Raising a lower bound a few operators at a time: 8 electrons in 8 orbitals of the ethylenechloronium ion with its C1–Cl bond stretched to 2.40 Å

The ethylenechloronium ion (C₂H₄Cl⁺, SMILES C1C[Cl+]1, with its heavy atoms numbered from the left), with its C1–Cl bond stretched from 1.80 to 2.40 Å. Bond lengths in Å: C2–Cl 1.90; C1–H4, C1–H5 1.09. We keep 8 electrons in 8 delocalized RHF/6-31G orbitals, named by their main parts, and freeze the other 24. Filled in the mean field: 1 = σ(C1–H4) + σ(C1–H5), 2 = σ(C2–Cl), 3 = σ(C1–H4) − σ(C1–H5), 4 = p(Cl). Empty: 5 = p(C1) − σ*(C2–Cl), 6 = p(C1) + σ*(C2–Cl), 7 = σ*(C1–H4) + σ*(C1–H5), 8 = σ*(C1–H4) − σ*(C1–H5).

Let a_p and b_p remove an up and a down electron from orbital p, and E_pq = a_p†a_q + b_p†b_q. Then H = Σ h_pq E_pq + ½ Σ (pq|rs) (E_pq E_rs − δ_qr E_ps) is defined by these rounded integrals, with h_pq = h_qp and (pq|rs) = (qp|rs) = (rs|pq). Any others are set to zero. That can drop small repulsion integrals, apart from their mean field, which we add to h. With that and the rounding, this H is only a model of the active space. Energies are in millihartree.
h11 = −3637, h22 = −3229, h33 = −3381, h44 = −2826, h55 = −3107, h66 = −2587, h77 = −2512, h88 = −2504, h12 = −2, h14 = −15, h15 = 65, h16 = 49, h17 = −325, h24 = 84, h25 = 75, h26 = 89, h38 = −299, h45 = −111, h46 = −89, h56 = −197
(11|11) = 615, (11|22) = 253, (11|33) = 548, (11|44) = 214, (11|55) = 450, (11|66) = 280, (11|77) = 547, (11|88) = 522, (22|22) = 508, (22|33) = 263, (22|44) = 396, (22|55) = 344, (22|66) = 459, (22|77) = 233, (22|88) = 259, (33|33) = 555, (33|44) = 214, (33|55) = 429, (33|66) = 287, (33|77) = 506, (33|88) = 535, (44|44) = 503, (44|55) = 304, (44|66) = 340, (44|77) = 199, (44|88) = 209, (55|55) = 476, (55|66) = 347, (55|77) = 398, (55|88) = 421, (66|66) = 483, (66|77) = 256, (66|88) = 284, (77|77) = 532, (77|88) = 504, (88|88) = 545
(13|13) = 142, (15|15) = 53, (16|16) = 13, (17|17) = 110, (18|18) = 51, (24|24) = 27, (25|25) = 60, (26|26) = 110, (35|35) = 18, (37|37) = 73, (38|38) = 121, (45|45) = 29, (46|46) = 21, (56|56) = 64, (57|57) = 28, (58|58) = 13, (78|78) = 130
(11|12) = −21, (11|14) = 19, (11|15) = −14, (11|17) = 96, (11|24) = −28, (11|25) = −74, (11|38) = 41, (11|45) = 55, (11|46) = 33, (11|56) = 107, (22|12) = 16, (22|14) = −10, (22|16) = −10, (22|17) = 25, (22|24) = 15, (22|25) = 48, (22|26) = 27, (22|38) = 45, (22|45) = −17, (22|56) = −53, (33|12) = −18, (33|14) = 17, (33|15) = −10, (33|17) = 44, (33|24) = −26, (33|25) = −70, (33|38) = 54, (33|45) = 50, (33|46) = 30, (33|56) = 91, (44|12) = 17, (44|14) = −18, (44|15) = −11, (44|16) = −14, (44|17) = 16, (44|24) = 10, (44|25) = 75, (44|26) = −67, (44|38) = 23, (44|45) = −53, (44|46) = −36, (44|56) = −53, (55|15) = −15, (55|17) = 96, (55|24) = −26, (55|25) = −41, (55|26) = −19, (55|38) = 96, (55|45) = 33, (55|46) = 23, (55|56) = 69, (66|12) = 10, (66|15) = −10, (66|17) = 37, (66|24) = 14, (66|26) = 80, (66|38) = 54, (66|56) = −31, (77|12) = −20, (77|14) = 18, (77|17) = 48, (77|24) = −24, (77|25) = −64, (77|45) = 47, (77|46) = 28, (77|56) = 90, (88|12) = −17, (88|14) = 16, (88|15) = −10, (88|17) = 34, (88|24) = −25, (88|25) = −69, (88|38) = 49, (88|45) = 49, (88|46) = 29, (88|56) = 89
(12|15) = −14, (12|25) = 10, (12|57) = −10, (13|18) = −28, (13|23) = −10, (13|37) = −59, (13|78) = 118, (14|15) = 13, (15|16) = 26, (15|57) = 35, (15|67) = 17, (16|57) = 17, (17|25) = −23, (17|38) = 82, (17|45) = 17, (17|56) = 37, (18|37) = 55, (18|78) = −50, (24|46) = −18, (24|56) = −14, (25|26) = −38, (25|38) = −23, (25|45) = −32, (25|46) = −18, (25|56) = −51, (26|45) = 13, (26|46) = 18, (35|58) = 13, (37|78) = −78, (38|45) = 14, (38|56) = 28, (45|56) = 32, (46|56) = 17, (57|67) = 14

E₀ is the lowest energy of this finite-basis H for 8 electrons with total spin 0. ⟨H⟩ is linear in the moments γ_pq = ⟨E_pq⟩ and Γ(pq|rs) = ⟨E_pq E_rs⟩ − δ_qr γ_ps, the spin-free one- and two-electron reduced density matrices (RDMs). As H is real, we can take the state to be real, with γ_pq = γ_qp and Γ(pq|rs) = Γ(rs|pq) = Γ(qp|sr). Minimizing ⟨H⟩ over all values of the moments that meet a chosen set of necessary conditions is a semidefinite program, and gives a lower bound (the variational 2-RDM method, or bootstrap).

Our operators are the excitations E_pq, the triplet excitations M_pq = √6 b_p†a_q, the singlet pairs S_pq = b_q a_p + b_p a_q, the triplet pairs T_pq = √6 a_q a_p, the hole pairs S† and T†, and c_p = √2 a_p and c†. The square roots only clear fractions. Averaging a state over all directions of its spin leaves γ and Γ unchanged, so we always do so, for trial states too. Then γ and Γ determine the averages of our operators' products. Normal ordering gives
⟨M_pq†M_rs⟩ = 3δ_pr γ_qs − Γ(qp|rs) − 2Γ(qs|rp)
⟨S_pq†S_rs⟩ = Γ(pr|qs) + Γ(ps|qr)
⟨T_pq†T_rs⟩ = Γ(pr|qs) − Γ(ps|qr)
For holes, add 2δ_pq w_rs + 2δ_rs w_pq − δ_ps w_rq − δ_rq w_ps to each Γ(pq|rs), where w = δ − γ.

The N-representability conditions that we impose are:
- Sum rules, two for the number of electrons and one for the total spin: Σ γ_pp = 8, Σ_r Γ(pq|rr) = 7γ_pq and Σ_r Γ(pr|rq) = −2γ_pq.
- Box bounds: 0 ≤ γ_pp ≤ 2, 0 ≤ Γ(pp|qq) ≤ 4, and any other γ is within ±1 and Γ within ±2.
- ⟨A†A⟩ ≥ 0 for each single operator A above.
- The square O†O has ⟨O†O⟩ ≥ 0 for every real combination O of the operators in a chosen basis, so that their moment matrix ⟨A†B⟩ is positive semidefinite. It has a block for each type of operator, and the constant 1 counts as type E. Complete blocks give the P (S, T), Q (S†, T†) and G (E, M) conditions.

This H is small enough to diagonalize, so we do that first. To make a trial state, we take the main kets of the exact lowest state, and optimize and round their amplitudes. This trial state, which we don't normalize, gives an upper bound. In its kets, pq creates the singlet pair a_p†b_q† + a_q†b_p†, and pp creates a_p†b_p†.
ψ = 200|11 22 33 44⟩ − 17|11 33 44 66⟩ − 13|11 22 44 88⟩ − 11|22 33 44 77⟩ + 10|11 22 33 45⟩ − 10|11 33 44 55⟩ − 9|11 22 33 55⟩ − 9|11 22 44 77⟩ − 8|11 24 33 55⟩ + 8|11 33 44 56⟩ − 8|22 33 44 55⟩ + 7|13 22 44 78⟩ + 4|11 22 33 46⟩ + 4|11 24 33 66⟩ − 4|22 33 44 56⟩ − 4|22 33 44 88⟩ − 3|11 22 33 66⟩ + 3|11 25 33 46⟩ − 3|11 26 33 45⟩ − 2|11 22 38 45⟩ − 2|11 22 44 55⟩ + 2|11 25 38 44⟩ − 2|17 22 33 45⟩ − 2|17 22 38 44⟩ + 2|17 25 33 44⟩ − 2|22 33 44 66⟩ + 2|22 44 77 88⟩ − |11 22 38 44⟩ + |11 26 33 55⟩ + |11 33 55 66⟩ + |11 44 66 88⟩ − |13 44 66 78⟩ + |17 24 33 55⟩ + |33 44 55 66⟩ + |33 44 66 77⟩
Its energy is U ≈ −16810.293, and its correlation energy, counted from its first ket, is 59. The orbitals hold 1.98, 1.97, 1.98, 1.98, 0.03, 0.02, 0.02 and 0.02 electrons. By the gap we mean U minus the lower bound, and by a gain or loss a rise or fall of the lower bound. We also solve with complete blocks beforehand, and use that bound and E₀ to judge our progress and decide when to stop.

We start from 93 operators, and add 9 by a quick search that, after each solve, takes the candidate with the highest estimated gain per operator. That gives this basis:
Complete blocks: E, T
Block S: S11, S13, S33, S55, S77, S78, S88
Block S†: S22†, S66†
The bound is then −16877.5.

At each step we look for single operators or small groups that would rule out the current minimizer, and shortlist them, mainly by cheap estimates that use ψ. We try each candidate by solving again, and keep the one that raises the bound most per operator. Those that we show or work through are picked afterwards: the winner, and a sample that favours large gains and violations. Choices are made before rounding, and ties or very near ties are broken arbitrarily. Gains, losses and computed bounds follow from the rounded gaps, so a very small gain or loss shows as zero. Moments, matrix entries, weights and other diagnostics are each rounded from unrounded values, so they can disagree in the last digits, or show as zero when small. Numbers are computed in floating point unless they are called proved. Proved bounds are rounded outwards, and the windows between them come from the printed numbers, as do percentages. By the minimizer we mean the optimal moments, taken near their analytic centre if they aren't unique.

The dual solution is a certificate: it writes ⟨H⟩ as the bound plus nonnegative terms, such as weighted squares. A term's slack is its value in ψ, so the slacks add up to the gap and show where the bound, or ψ, falls short. In a tight certificate, an operator's square can therefore have a large weight only if the operator nearly annihilates ψ. A certificate's split into squares isn't unique, so squares that we quote in different places can come from different splits. If a square averages to −v at the minimizer, forcing it up to zero should raise the bound by about kv²/2, where k is its stiffness. A new operator often gains more than that, since it allows other squares too. One extra solve gives the stiffness of every square: 1/k = gᵀ(∇²Φ)⁻¹g, where g is the gradient of that average with respect to the independent moments, and Φ = −μ Σ log det is the interior-point solver's barrier, summed over the blocks and scalar inequalities, at the central path's point with μ = gap/200.

Step 1. The gap is 67.2. We try 29 candidates, and show 7.
Slack in each block or other part of the certificate, leaving out any that rounds to zero: single operators 5, E 53, S 5, S† 3, T 1.
Terms with most slack, taking at most one from each block: the square of E44 + 0.75 E22 + 0.71 E25 − 3.1 + … with weight 161 has 15; the square of S77 + 0.87 S88 + 0.52 S55 + 0.2 S33 + … with weight 40 has 3.7.
The off-diagonal moments that lower the minimizer's energy most, relative to ψ, are Γ(26|26) = −0.32 (−0.17 in ψ; coefficient 110 in ⟨H⟩, counting every term with this moment), Γ(17|17) = −0.22 (−0.11 in ψ; coefficient 110 in ⟨H⟩) and Γ(44|45) = 0.21 (0.10 in ψ; coefficient −106 in ⟨H⟩).
add | lowest eigenvector of the enlarged matrix | eigenvalue −v | eigenvector's square in ψ | k | kv²/2 | gain
M77, M88 | 0.7 M77 + 0.7 M88 | −0.042 | 0.0036 | 1100 | 1.0 | 2.9
S22, S44, S66 | 0.7 S55 + 0.6 S66 + 0.2 S44 + 0.2 S22 + … | −0.45 | 0.22 | 20 | 2.0 | 9.0
S44 | S55 + 0.2 S44 − 0.1 S88 + 0.09 S11 + … | −0.19 | 0.17 | 31 | 0.6 | 2.5
S47 | 0.7 S47 + 0.5 S55 + 0.4 S77 + 0.3 S88 + … | −0.013 | 0.039 | 120 | <0.1 | 0.0
S57 | 0.7 S57 − 0.6 S77 − 0.3 S55 − 0.2 S88 + … | −0.017 | 0.023 | 120 | <0.1 | 0.1
S44† | 0.8 S44† + 0.5 S22† + 0.2 S66† | −0.17 | 0.11 | 47 | 0.7 | 1.7
S44†, S55† | 0.8 S44† + 0.5 S22† + 0.2 S55† + 0.2 S66† | −0.39 | 0.20 | 23 | 1.7 | 6.3
We keep S44† and S55†.

Step 2. The gap is 60.9. We try 30 candidates, and show 6.
Gains from some candidates: M44, M45 and M46 → 2.6; S37 → 1.0; S46 → 0.2; S11† → 2.3; S24† → 2.5; S45† → 1.3.
A larger group can help where its members can't. So when progress is slow, we may also add many of a block's operators at once, and repeatedly drop those that the certificate needs least. Of the groups along the way that are small enough for one step (never over 14) and keep over 15% of the gain that the pruning starts with, we take the one that gains most per operator. Blocks that are hardly violated or lack fewer than four operators are left out. A dash means that the operators added gain too little to be worth pruning, or that pruning left no such group.
block | lowest eigenvalue if complete | missing operators | gain from all | group left by pruning | its gain | per operator
M | −0.52 | 64 | 38.6 | M17, M22, M25, M26, M38, M44, M45, M46, M52, M55, M62, M71, M83 | 20.5 | 1.6
S | −0.30 | 29 | 25.1 | S22, S24, S26, S45, S56, S66 | 12.3 | 2.1
S† | −0.32 | 32 | 33.9 | S11†, S24†, S33†, S45†, S46†, S56†, S77† | 21.0 | 3.0
T† | −0.058 | 28 | 2.2 | – | – | –
We keep S11†, S24†, S33†, S45†, S46†, S56† and S77†.

Step 3. The gap is 39.9. We try 31 candidates, and show 9.
(a) The minimizer has Γ(25|45) = 0.165 (0.08 in ψ; coefficient −64 in ⟨H⟩), Γ(22|44) = 3.75, Γ(24|42) = −1.86 and Γ(55|55) = 0.019. For O = S55 − 0.2 S24,
⟨O†O⟩ = 2Γ(55|55) + 0.04[Γ(22|44) + Γ(24|42)] − 0.8Γ(25|45) = 0.0380 + 0.0756 − 0.1320 = −0.0184, against 0.054 in ψ.
Adding S24 would give the enlarged matrix the lowest eigenvalue −0.036, whose eigenvector's square has stiffness 82, which suggests a gain of 0.1. It gains 0.1. The new minimizer satisfies this square mainly by moving Γ(55|55) from 0.019 to 0.037.
(b) The minimizer has Γ(77|88) = 0.04 (0.01 in ψ) and Γ(78|78) = 0.018 (0.008 in ψ; coefficient 130 in ⟨H⟩). For A = M87, B = M78 and C = M31,
⟨A†A⟩ = 3γ77 − 2Γ(77|88) − Γ(78|87) = 0.00
⟨A†B⟩ = −3Γ(78|78) = −0.05, ⟨B†B⟩ = 3γ88 − 2Γ(77|88) − Γ(78|87) = 0
⟨A†C⟩ = −Γ(13|87) − 2Γ(17|83) = −0.06, ⟨B†C⟩ = −Γ(13|78) − 2Γ(18|73) = −0.03, ⟨C†C⟩ = 3γ11 − 2Γ(11|33) − Γ(13|31) = 0.05
So O = A + 0.9B + 0.6C has ⟨O†O⟩ = −0.18, against 0.022 in ψ.
Adding M31, M78 and M87 would give eigenvalue −0.084 and stiffness 460, so we expect 1.6. They gain 2.0.
(c) The minimizer has Γ(11|44) = 3.74 (3.93 in ψ) and Γ(44|44) = 1.83 (1.97 in ψ). For A = S14†, B = S44† and C = S45†,
⟨A†A⟩ = 2 − γ11 − γ44 + Γ(11|44) + Γ(14|41) = 0
⟨A†B⟩ = −2γ14 + 2Γ(14|44) = 0.069, ⟨B†B⟩ = 4 − 4γ44 + 2Γ(44|44) = 0.07
⟨A†C⟩ = −γ15 + Γ(14|45) + Γ(15|44) = −0.03, ⟨B†C⟩ = −2γ45 + 2Γ(44|45) = 0.09, ⟨C†C⟩ = 2 − γ44 − γ55 + Γ(44|55) + Γ(45|54) = 0.16
So O = A − 0.8B + 0.4C has ⟨O†O⟩ = −0.12, against 0.003 in ψ.
Adding S14† would give eigenvalue −0.088 and stiffness 180, so we expect 0.7. It gains 1.1.
Gains from other candidates: S37 → 0.7; S57 → 0.1; S16† → 0.4; S25† → 1.1; S38† → 0.1; S88† → 3.0.
We keep S88†. To see why S33† and S88† go together, note that S33†|11 22 44 88⟩ = S88†|11 22 33 44⟩. These kets have amplitudes −13 and 200 in ψ, so they cancel in S33† + 0.065 S88†. Its square averages to 0.0087 in ψ, against 0.025 for S33† alone. The new certificate has S88† in the square of S33† + 0.61 S11† + 0.11 S88† + 0.09 S77† + …, with weight 67, and its cross terms with S88† supply 30 of the coefficient 121 of Γ(38|38) in ⟨H⟩.

Step 4. The gap is 36.9. We try 29 candidates, and show 8.
Slack by part: single operators 4.3, E 24.8, S 1.8, S† 5.0, T 1.0.
Terms with most slack: the square of E22 + 0.99 E44 − 0.92 E17 − 3.53 + … with weight 99 has 7; the square of S11† + 0.57 S22† + 0.57 S44† − 0.44 S24† + … with weight 44 has 2.6; the square of S78 + 0.15 S13 with weight 124 has 1.4.
Off the diagonal, the energy is lowered most by γ45 = 0.17 (0.09 in ψ; coefficient −222 in ⟨H⟩), Γ(18|37) = −0.16 (−0.05 in ψ; coefficient 110 in ⟨H⟩) and Γ(44|45) = 0.21 (0.10 in ψ; coefficient −106 in ⟨H⟩).
The minimizer has Γ(18|37) = −0.16 (−0.05 in ψ; coefficient 110 in ⟨H⟩) and Γ(37|78) = 0.018 (0.000 in ψ; coefficient −156 in ⟨H⟩). For A = S78, B = S37 and C = S13,
⟨A†A⟩ = Γ(77|88) + Γ(78|87) = 0.046
⟨A†B⟩ = Γ(37|78) + Γ(38|77) = 0.027, ⟨B†B⟩ = Γ(33|77) + Γ(37|73) = 0.041
⟨A†C⟩ = Γ(17|38) + Γ(18|37) = −0.299, ⟨B†C⟩ = Γ(13|37) + Γ(17|33) = −0.01, ⟨C†C⟩ = Γ(11|33) + Γ(13|31) = 1.94
So O = A − 0.5B + 0.15C has ⟨O†O⟩ = −0.015, against 0.013 in ψ.
Adding S37 would give eigenvalue −0.011 and stiffness 2100, so we expect 0.1. It gains 0.4.
Other candidates:
add | eigenvector | −v | in ψ | k | kv²/2 | gain
M77, M88 | 0.8 M88 + 0.6 M77 | −0.039 | 0.0040 | 940 | 0.7 | 1.0
S48 | 0.7 S48 + 0.7 S78 + 0.1 S13 | −0.0078 | 0.014 | 240 | <0.1 | 0.0
S66 | 0.8 S66 − 0.5 S55 − 0.1 S77 + … | −0.040 | 0.020 | 58 | <0.1 | 0.1
S67 | 0.7 S67 + 0.7 S77 + 0.1 S55 + 0.1 S88 + … | −0.014 | 0.0031 | 120 | <0.1 | 0.0
S68 | 0.7 S68 + 0.7 S78 + 0.1 S13 | −0.017 | 0.0058 | 240 | <0.1 | 0.0
S13†, S78† | S13† + 0.1 S78† | −0.044 | 0.0093 | 4200 | 4.1 | 3.4
S14† | 0.7 S14† − 0.5 S44† + 0.3 S45† + 0.2 S24† + … | −0.092 | 0.0055 | 180 | 0.8 | 1.0
We keep S13† and S78†. Note that S13†|13 22 44 78⟩ = −2 S78†|11 22 33 44⟩ and S13†|17 22 38 44⟩ = S78†|11 22 33 44⟩. In ψ, |13 22 44 78⟩, |17 22 38 44⟩ and |11 22 33 44⟩ have amplitudes 7, −2 and 200, so they cancel in S13† + 0.08 S78†. Its square averages to 0.00034 in ψ, against 0.013 for S13† alone. The new certificate has S78† in the square of S13† + 0.12 S78†, with weight 105, and its cross terms with S78† supply 25 of the coefficient 164 of Γ(17|38) in ⟨H⟩.

Step 5. The gap is 33.5. We try 31 candidates, and show 9.
(a) The minimizer has γ55 = 0.12 (0.03 in ψ). For A = T25† and B = T26†,
⟨A†A⟩ = 6 − 3γ22 − 3γ55 + Γ(22|55) − Γ(25|52) = 0.000
⟨A†B⟩ = −3γ56 + Γ(22|56) − Γ(25|62) = 0.057, ⟨B†B⟩ = 6 − 3γ22 − 3γ66 + Γ(22|66) − Γ(26|62) = 0.04
So O = A − 0.7B has ⟨O†O⟩ = −0.060, against 0.022 in ψ.
Adding T25† and T26† would give eigenvalue −0.038 and stiffness 420, so we expect 0.3. They gain 0.5.
(b) The minimizer has Γ(44|44) = 1.83 (1.97 in ψ) and Γ(44|45) = 0.21 (0.10 in ψ; coefficient −106 in ⟨H⟩). For A = S15†, B = S44† and C = S45†,
⟨A†A⟩ = 2 − γ11 − γ55 + Γ(11|55) + Γ(15|51) = 0.015
⟨A†B⟩ = 2Γ(14|54) = 0.041, ⟨B†B⟩ = 4 − 4γ44 + 2Γ(44|44) = 0.07
⟨A†C⟩ = −γ14 + Γ(14|55) + Γ(15|54) = −0.018, ⟨B†C⟩ = −2γ45 + 2Γ(44|45) = 0.089, ⟨C†C⟩ = 2 − γ44 − γ55 + Γ(44|55) + Γ(45|54) = 0.16
So O = A − 0.9B + 0.5C has ⟨O†O⟩ = −0.060, against 0.017 in ψ.
Adding S15† would give eigenvalue −0.057 and stiffness 150, so we expect 0.2. It gains 1.0.
(c) The minimizer has Γ(11|44) = 3.73 (3.93 in ψ) and Γ(44|44) = 1.83 (1.97 in ψ). For A = S14†, B = S44† and C = S45†,
⟨A†A⟩ = 2 − γ11 − γ44 + Γ(11|44) + Γ(14|41) = 0
⟨A†B⟩ = −2γ14 + 2Γ(14|44) = 0.072, ⟨B†B⟩ = 4 − 4γ44 + 2Γ(44|44) = 0.07
⟨A†C⟩ = −γ15 + Γ(14|45) + Γ(15|44) = −0.02, ⟨B†C⟩ = −2γ45 + 2Γ(44|45) = 0.09, ⟨C†C⟩ = 2 − γ44 − γ55 + Γ(44|55) + Γ(45|54) = 0.16
So O = A − 0.8B + 0.4C has ⟨O†O⟩ = −0.12, against 0.003 in ψ.
Adding S14† would give eigenvalue −0.094 and stiffness 190, so we expect 0.8. It gains 1.2.
Gains from other candidates: M44, M45 and M46 → 1.4; M44, M45 and M56 → 1.5; M45 and M46 → 0.6; S56 → 0.2; S25† → 1.2; S37† → 0.5.
We keep S14†. Since S14† puts an electron into the nearly full p(Cl), it nearly annihilates ψ, and its square averages to only 0.0002 there. The new certificate has S14† in the square of S14† − 0.95 S44† + 0.92 S24† + 0.61 S45† + …, with weight 7.7, and its cross terms with S14† supply −29 of the coefficient −36 of Γ(14|44) in ⟨H⟩.

Step 6. The gap is 32.3. We try 30 candidates, and show 11.
(a) The minimizer has Γ(22|45) = 0.34 (0.18 in ψ; coefficient −34 in ⟨H⟩) and Γ(22|44) = 3.76 (3.91 in ψ). For A = S24†, B = S25†, C = S22† and D = S55†,
⟨A†A⟩ = 2 − γ22 − γ44 + Γ(22|44) + Γ(24|42) = 0.034
⟨A†B⟩ = −γ45 + Γ(22|45) + Γ(24|52) = 0.020, ⟨B†B⟩ = 2 − γ22 − γ55 + Γ(22|55) + Γ(25|52) = 0.014
⟨A†C⟩ = −2γ24 + 2Γ(22|24) = 0.000, ⟨B†C⟩ = −2γ25 + 2Γ(22|25) = −0.037, ⟨C†C⟩ = 4 − 4γ22 + 2Γ(22|22) = 0.09
⟨A†D⟩ = 2Γ(25|45) = 0.31, ⟨B†D⟩ = −2γ25 + 2Γ(25|55) = 0.01, ⟨C†D⟩ = 2Γ(25|25) = −0.25, ⟨D†D⟩ = 4 − 4γ55 + 2Γ(55|55) = 3.64
So O = A − B − 0.6C − 0.1D has ⟨O†O⟩ = −0.058, against 0.034 in ψ.
Adding S25† would give eigenvalue −0.049 and stiffness 300, so we expect 0.4. It gains 1.1.
(b) The minimizer has Γ(44|45) = 0.20 (0.10 in ψ; coefficient −106 in ⟨H⟩) and γ44 = 1.91 (1.98 in ψ). For A = M56, B = M44 and C = M45,
⟨A†A⟩ = 3γ66 − 2Γ(55|66) − Γ(56|65) = 0
⟨A†B⟩ = −Γ(44|56) − 2Γ(45|64) = −0.13, ⟨B†B⟩ = 3γ44 − 3Γ(44|44) = 0.17
⟨A†C⟩ = −3Γ(45|65) = −0.06, ⟨B†C⟩ = 3γ45 − 3Γ(44|45) = −0.12, ⟨C†C⟩ = 3γ55 − 2Γ(44|55) − Γ(45|54) = 0.06
So O = A + 0.7B + 0.7C has ⟨O†O⟩ = −0.27, against 0.058 in ψ.
Adding M44, M45 and M56 would give eigenvalue −0.13 and stiffness 59, so we expect 0.5. They gain 1.4.
Gains from other candidates: M13 and M78 → 0.5; M26 and M62 → 0.5; S37 → 0.5; S45 → 0.0; S68 → 0.0; S15† → 0.5; S16† → 0.3; S18†, S35† and S37† → 0.9; S57† → 0.1.
We keep S25†, which puts a singlet pair into σ(C2–Cl) and p(C1) − σ*(C2–Cl). Since S25† puts an electron into the nearly full σ(C2–Cl), it nearly annihilates ψ, and its square averages to only 0.023 there. The new certificate has S25† in the square of S22† + 0.72 S25† − 0.51 S46† − 0.3 S24† + …, with weight 21, and its cross terms with S25† supply −8.9 of the coefficient −34 of Γ(22|45) in ⟨H⟩.

Step 7. The gap is 31.2. We try 48 candidates, and show 6.
Gains from some candidates: M13 and M78 → 0.4; M31 and M87 → 0.2; M45 and M46 → 0.2; S37 → 0.4; S12† → 0.7; S17† → 0.6.
We again try pruning whole blocks.
block | lowest eigenvalue if complete | missing operators | gain from all | group left by pruning | its gain | per operator
M | −0.31 | 64 | 15.3 | M17, M38, M71, M83 | 2.6 | 0.65
S | −0.12 | 29 | 7.3 | S22, S26, S45, S46, S66 | 2.4 | 0.48
S† | −0.058 | 20 | 4.2 | S12†, S26† | 1.0 | 0.50
T† | −0.049 | 28 | 1.8 | – | – | –
We keep S12†.

Step 8. The gap is 30.5. We try 48 candidates, and show 11.
(a) The minimizer has Γ(37|78) = 0.015 (0.000 in ψ; coefficient −156 in ⟨H⟩) and Γ(18|37) = −0.12 (−0.05 in ψ; coefficient 110 in ⟨H⟩). For A = S78, B = S37 and C = S13,
⟨A†A⟩ = Γ(77|88) + Γ(78|87) = 0.029
⟨A†B⟩ = Γ(37|78) + Γ(38|77) = 0.023, ⟨B†B⟩ = Γ(33|77) + Γ(37|73) = 0.026
⟨A†C⟩ = Γ(17|38) + Γ(18|37) = −0.24, ⟨B†C⟩ = Γ(13|37) + Γ(17|33) = 0.00, ⟨C†C⟩ = Γ(11|33) + Γ(13|31) = 1.97
So O = A − 0.6B + 0.1C has ⟨O†O⟩ = −0.018, against 0.0044 in ψ.
Adding S37 would give eigenvalue −0.013 and stiffness 1700, so we expect 0.1. It gains 0.5.
(b) The minimizer has Γ(44|45) = 0.20 (0.10 in ψ; coefficient −106 in ⟨H⟩) and Γ(44|44) = 1.86 (1.97 in ψ). For A = S44†, B = S26†, C = S45† and D = S66†,
⟨A†A⟩ = 4 − 4γ44 + 2Γ(44|44) = 0.061
⟨A†B⟩ = 2Γ(24|64) = 0.017, ⟨B†B⟩ = 2 − γ22 − γ66 + Γ(22|66) + Γ(26|62) = 0.040
⟨A†C⟩ = −2γ45 + 2Γ(44|45) = 0.072, ⟨B†C⟩ = Γ(24|65) + Γ(25|64) = −0.030, ⟨C†C⟩ = 2 − γ44 − γ55 + Γ(44|55) + Γ(45|54) = 0.110
⟨A†D⟩ = 2Γ(46|46) = −0.22, ⟨B†D⟩ = −2γ26 + 2Γ(26|66) = 0.04, ⟨C†D⟩ = 2Γ(46|56) = −0.06, ⟨D†D⟩ = 4 − 4γ66 + 2Γ(66|66) = 3.88
So O = A − 0.7B − 0.7C + 0.05D has ⟨O†O⟩ = −0.030, against 0.013 in ψ.
Adding S26† would give eigenvalue −0.023 and stiffness 440, so we expect 0.1. It gains 0.3.
Gains from other candidates: M13 and M78 → 0.5; M22 and M88 → 0.4; M44, M45 and M46 → 0.8; M44, M45 and M56 → 1.1; M45 and M46 → 0.3; S56 → 0.1; S23† → 0.1; S37† → 0.8; T25† and T26† → 0.5.
We keep S37†.

Step 9. The gap is 29.74. We try 48 candidates, and show 4.
Gains from some candidates: M44, M45 and M56 → 1.13; S45 → 0.02; S17† → 0.43; T25† and T26† → 0.43.
We again try pruning whole blocks.
block | lowest eigenvalue if complete | missing operators | gain from all | group left by pruning | its gain | per operator
M | −0.31 | 64 | 13.97 | M11, M17, M22, M26, M33, M38, M44, M45, M46, M55, M56, M62, M71, M83 | 8.26 | 0.59
S | −0.12 | 29 | 6.68 | S22, S26, S45, S46, S66 | 2.28 | 0.46
S† | −0.048 | 18 | 2.73 | S15†, S26† | 0.57 | 0.29
T† | −0.041 | 28 | 1.48 | T25†, T26† | 0.43 | 0.22
We keep M11, M17, M22, M26, M33, M38, M44, M45, M46, M55, M56, M62, M71 and M83.

At step 6 we also tried adding many operators at once and pruning them, but got no better small group. With 30 operators added, the bound is −16831.77 and the gap is 21.48. We stop here to keep the program small.

To judge what completing one block would gain, we can add up kv²/2 over the negative eigenvectors that it would have at the last minimizer:
block | lowest eigenvalue | Σ kv²/2 | gain
M | −0.13 | 1.8 | 5.71
S | −0.10 | 0.89 | 3.82
S† | −0.047 | 0.62 | 1.63
T† | −0.024 | 0.15 | 0.40
Completing every block, which gives all of P, Q and G, would leave a gap of 12.67. Adding the T1 and T2 conditions as well, ⟨O†O + OO†⟩ ≥ 0 for every cubic O, would leave 2.179.

To see which of the first 8 choices still matter, we take each out of the final basis in turn:
operators | gain when added | loss if removed now
S44†, S55† | 6.3 | 18.0
S11†, S24†, S33†, S45†, S46†, S56†, S77† | 21.0 | 19.7
S88† | 3.0 | 3.75
S13†, S78† | 3.4 | 2.50
S14† | 1.2 | 1.04
S25† | 1.1 | 0.45
S12† | 0.7 | 0.72
S37† | 0.8 | 0.02

The sum-of-squares certificate for the conditions that we chose, rounded to rational numbers and verified in exact arithmetic, proves E₀ ≥ −16831.77. These are some of its main squares:
weight | operator | slack
284 | E38 + 0.61 E17 − 0.21 E77 + 0.21 + … | 1.5
210 | E22 + 0.94 E66 + 0.78 E44 − 3.4 + … | 2.4
186 | E26 − 0.43 E25 − 0.38 E44 + 0.62 + … | 1.2
171 | E37 + 0.89 E18 − 0.42 E78 − 0.33 E87 + … | 0.8
109 | S11† + 0.41 S33† + 0.09 S77† + 0.08 S55† + … | 1.1
86 | S22† + 0.16 S25† + 0.11 S66† + 0.1 S44† + … | 0.6
Note that S11†|22 33 44 77⟩ = S77†|11 22 33 44⟩. These kets have amplitudes −11 and 200 in ψ, so they cancel in S11† + 0.055 S77†. Its square averages to 0.012 in ψ, against 0.023 for S11† alone.

With the trial state, we have proved −16831.77 ≤ E₀ ≤ −16810.29, a window of 21.48, or 36% of ψ's correlation energy. Our earlier diagonalization gave E₀ ≈ −16812.30, so the lower bound is off by 19.47 and the upper by 2.01.